5 fermions (4 up, 1 down) with Coulomb and harmonic forces in 2D

In the 2D continuum (ħ = 1), 5 fermions (4 up, 1 down) have H = Σ pᵢ²/2 + Σ (−1/rᵢⱼ + rᵢⱼ²/10), with 10 pairs. Bound the lowest energy E at zero total momentum.

Final and intermediate bounds are rounded outwards (lower ones down, upper ones up), with their coefficients rounded in the safe direction. Gaps come from the printed numbers.

1. Hall and Post's identity. At zero total momentum Σ pᵢ² = Σ (pᵢ − pⱼ)²/5, so H is 2/5 of a sum over pairs of h = −∇² − 5/(2r) + r²/4. Total spin at least 3/2 makes at least 3·5·3/8 + 15/8 = 15/2 of the 10 pairs triplets on average, and those are odd in r. Odd levels lie higher, so that least number is the worst case.

2. A Coulomb envelope. Positive powers of r are convex in 1/r, so they lie above their tangents, and −∇² − g/r ≥ −g²/(2ℓ + 1)² at angular momentum ℓ.
Touching at r = 0.2, h ≥ −∇² + 0.03 − 2.504/r ≥ 0.03 − 2.504²/1 ≥ −6.241 for even pairs.
Touching at r = 1.3, h ≥ −∇² + 1.2675 − 3.5985/r ≥ 1.2675 − 3.5985²/9 ≥ −0.172 for odd pairs.
So E ≥ (−6.241) + 3(−0.172) ≥ −6.76.

3. Local energies. If φu > 0 and Q = r(h − ε)(φu)/φ ≥ 0, then h ≥ ε at that angular momentum, by Barta's inequality. The polynomial u is the series solution of Q = 0, cut off and rounded down.
Even pairs are lowest at ℓ = 0.
ε = −8.5, φ = exp(−2.7r − 0.12r²): Q = −ru″ − (1 − 5.4r − 0.48r²)u′ + (0.2 + 1.69r − 1.296r² + 0.1924r³)u.
Then u = 1 + 0.2r gives Q ≥ 2.81r − 0.862r² − 0.0668r³ + 0.0384r⁴ ≥ r(r − 3.4)²(0.194 + 0.0384r), term by term.
ε = −6.5, φ = exp(−2.7r − 0.12r²): Q = −ru″ − (1 − 5.4r − 0.48r²)u′ + (0.2 − 0.31r − 1.296r² + 0.1924r³)u.
Then u = 1 + 0.2r + 0.20r² gives Q ≥ 0.01r + 0.938r² + 0.0632r³ − 0.221r⁴ + 0.0384r⁵ ≥ r²(r − 3.7)²(0.0631 + 0.0384r), term by term.
ε = −6.23, φ = exp(−2.7r − 0.12r²): Q = −ru″ − (1 − 5.4r − 0.48r²)u′ + (0.2 − 0.58r − 1.296r² + 0.1924r³)u.
Then u = 1 + 0.2r + 0.135r² + 0.0187r³ gives Q ≥ 0.0007r² + 0.2911r³ − 0.1204r⁴ + 0.001738r⁵ + 0.003597r⁶ ≥ r³(r − 3.2)²(0.0247 + 0.003597r), term by term.
Odd pairs are lowest at ℓ = 1.
ε = 0.08, φ = r·exp(−1.1r − 0.12r²): Q = −ru″ − (3 − 2.2r − 0.48r²)u′ + (0.8 − 0.33r − 0.528r² + 0.1924r³)u.
Then u = 1 + 0.26r gives Q ≥ 0.02 + 0.45r − 0.489r² + 0.0551r³ + 0.0500r⁴ ≥ r(r − 1.48)²(0.2031 + 0.0500r), term by term.
ε = 0.14, φ = r·exp(−1.4r − 0.12r²): Q = −ru″ − (3 − 2.8r − 0.48r²)u′ + (1.7 − 1.14r − 0.672r² + 0.1924r³)u.
Then u = 1 + 0.5666r + 0.1762r² gives Q ≥ 0.0002 + 0.0001r + 0.24030r² − 0.22008r³ − 0.0093926r⁴ + 0.033900r⁵ ≥ r²(r − 1.57)²(0.09705 + 0.033900r), term by term.
The first polynomials give E ≥ (−8.5) + 3·0.08 = −8.26, and the last E ≥ (−6.23) + 3·0.14 = −5.81.

4. A trial state. Fill the unit oscillator's orbitals, labelled by right and left circular quanta: (0,0) (1,0) (0,1) (1,1) for spin up; (0,0) for spin down. The pair distribution follows from the form factors ⟨a|e^(ik·r)|b⟩, quoted without e^(−x/2), where x = k²/2. Each mode contributes the Laguerre polynomial Lₙ(y) on the diagonal, and the squared modulus (m!/n!)y^(n−m)[Lₘ^(n−m)(y)]² between m < n quanta, with y = x/2. The squared form factors between different orbitals are x/2 for (0,0)(1,0), (0,0)(0,1); x²/4 for (0,0)(1,1), (1,0)(0,1); x/2 − x²/2 + x³/8 for (1,0)(1,1), (0,1)(1,1).
The diagonal form factors sum to 5 − 2x + x²/4, whose square is 25 − 20x + 13x²/2 − x³ + x⁴/16.
Exchange removes the sum of all squared moduli, 4 + x² + x⁴/16 (spin up) and 1 (spin down).
Halving the rest, Σ⟨e^(ik·rᵢⱼ)⟩ = (10 − 10x + 11x²/4 − x³/2)e^(−x). By Fourier transformation, xʲe^(−x) adds to ⟨rˢ⟩ the Gaussian's value times (−s/2)(1 − s/2)…(j − 1 − s/2).
In Σ⟨1/rᵢⱼ⟩ the powers of x count as 1, 1/2, 3/4, 15/8 times √(π/2), which gives (10 − 5 + 33/16 − 15/16)·√(π/2) ≥ 7.6765.
In Σ⟨rᵢⱼ²⟩ the powers of x count as 1, −1, 0, 0 times 2, which gives (10 + 10)·2 = 40.
No particle can lose a quantum, so the centre of mass is in its ground state, and the relative motion has the oscillator energy 4 + 4 = 8, half of it kinetic.

5. The upper bound. Stretching that state by t gives ⟨H⟩ ≤ 4/t² − 7.6765/t + 4t². At t = 0.74, E ≤ −0.87.

Result: −5.81 ≤ E ≤ −0.87. Relative to the trial state's kinetic energy, 4/0.74² ≈ 7.30, the gaps are 80.7% (Coulomb envelope), 101% (first polynomial) and 67.7% (last polynomial). The pair's numerical solution, which guided each ε, would give −5.66 (uncertified).

Second case. 5 fermions (4 up, 1 down) have H = Σ pᵢ²/2 + Σ (−1/rᵢⱼ + rᵢⱼ²/2), with 10 pairs.

1. Hall and Post's identity. At zero total momentum Σ pᵢ² = Σ (pᵢ − pⱼ)²/5, so H is 2/5 of a sum over pairs of h = −∇² − 5/(2r) + 5r²/4. Total spin at least 3/2 makes at least 3·5·3/8 + 15/8 = 15/2 of the 10 pairs triplets on average, and those are odd in r.

2. A Coulomb envelope.
Touching at r = 0.2, h ≥ −∇² + 0.15 − 2.52/r ≥ 0.15 − 2.52²/1 ≥ −6.201 for even pairs.
Touching at r = 1, h ≥ −∇² + 3.75 − 5/r ≥ 3.75 − 5²/9 ≥ 0.972 for odd pairs.
So E ≥ (−6.201) + 3·0.972 ≥ −3.29.

3. Local energies.
Even pairs are lowest at ℓ = 0.
ε = −7.6, φ = exp(−2.7r − 0.27r²): Q = −ru″ − (1 − 5.4r − 1.08r²)u′ + (0.2 + 1.39r − 2.916r² + 0.9584r³)u.
Then u = 1 + 0.2r gives Q ≥ 2.51r − 2.43r² + 0.375r³ + 0.191r⁴ ≥ r(r − 1.51)²(0.9518 + 0.191r), term by term.
ε = −6.02, φ = exp(−2.8r − 0.27r²): Q = −ru″ − (1 − 5.6r − 1.08r²)u′ + (0.3 − 0.74r − 3.024r² + 0.9584r³)u.
Then u = 1 + 0.3r + 0.257r² gives Q ≥ 0.002r + 0.0335r² + 0.4161r³ − 0.4897r⁴ + 0.2463r⁵ ≥ 0, as 0.4897² ≤ 4·0.4161·0.2463.
Odd pairs are lowest at ℓ = 1.
ε = 1.68, φ = r·exp(−0.87r − 0.44r²): Q = −ru″ − (3 − 1.74r − 1.76r²)u′ + (0.11 + 1.0831r − 1.5312r² + 0.4756r³)u.
Then u = 1 + 0.0366r gives Q ≥ 0.0002 + 1.150r − 1.428r² + 0.4195r³ + 0.01740r⁴ ≥ r(r − 1.553)²(0.47354 + 0.01740r), term by term.
ε = 1.876, φ = r·exp(−1.3r − 0.44r²): Q = −ru″ − (3 − 2.6r − 1.76r²)u′ + (1.4 − 0.046r − 2.288r² + 0.4756r³)u.
Then u = 1 + 0.4666r + 0.2275r² gives Q ≥ 0.0002 + 0.0004r + 0.013252r² + 0.19835r³ − 0.29861r⁴ + 0.10819r⁵ ≥ r²(r − 1.41)²(0.006485 + 0.10819r), term by term.
The first polynomials give E ≥ (−7.6) + 3·1.68 = −2.56, and the last E ≥ (−6.02) + 3·1.876 ≥ −0.40.

4. A trial state. As in the last case.

5. The upper bound. Stretching that state by t gives ⟨H⟩ ≤ 4/t² − 7.6765/t + 20t². At t = 0.55, E ≤ 5.32.

Result: −0.40 ≤ E ≤ 5.32. Relative to the trial state's kinetic energy, 4/0.55² ≈ 13.2, the gaps are 65.2% (Coulomb envelope), 59.7% (first polynomial) and 43.3% (last polynomial). The pair's numerical solution would give −0.30 (uncertified).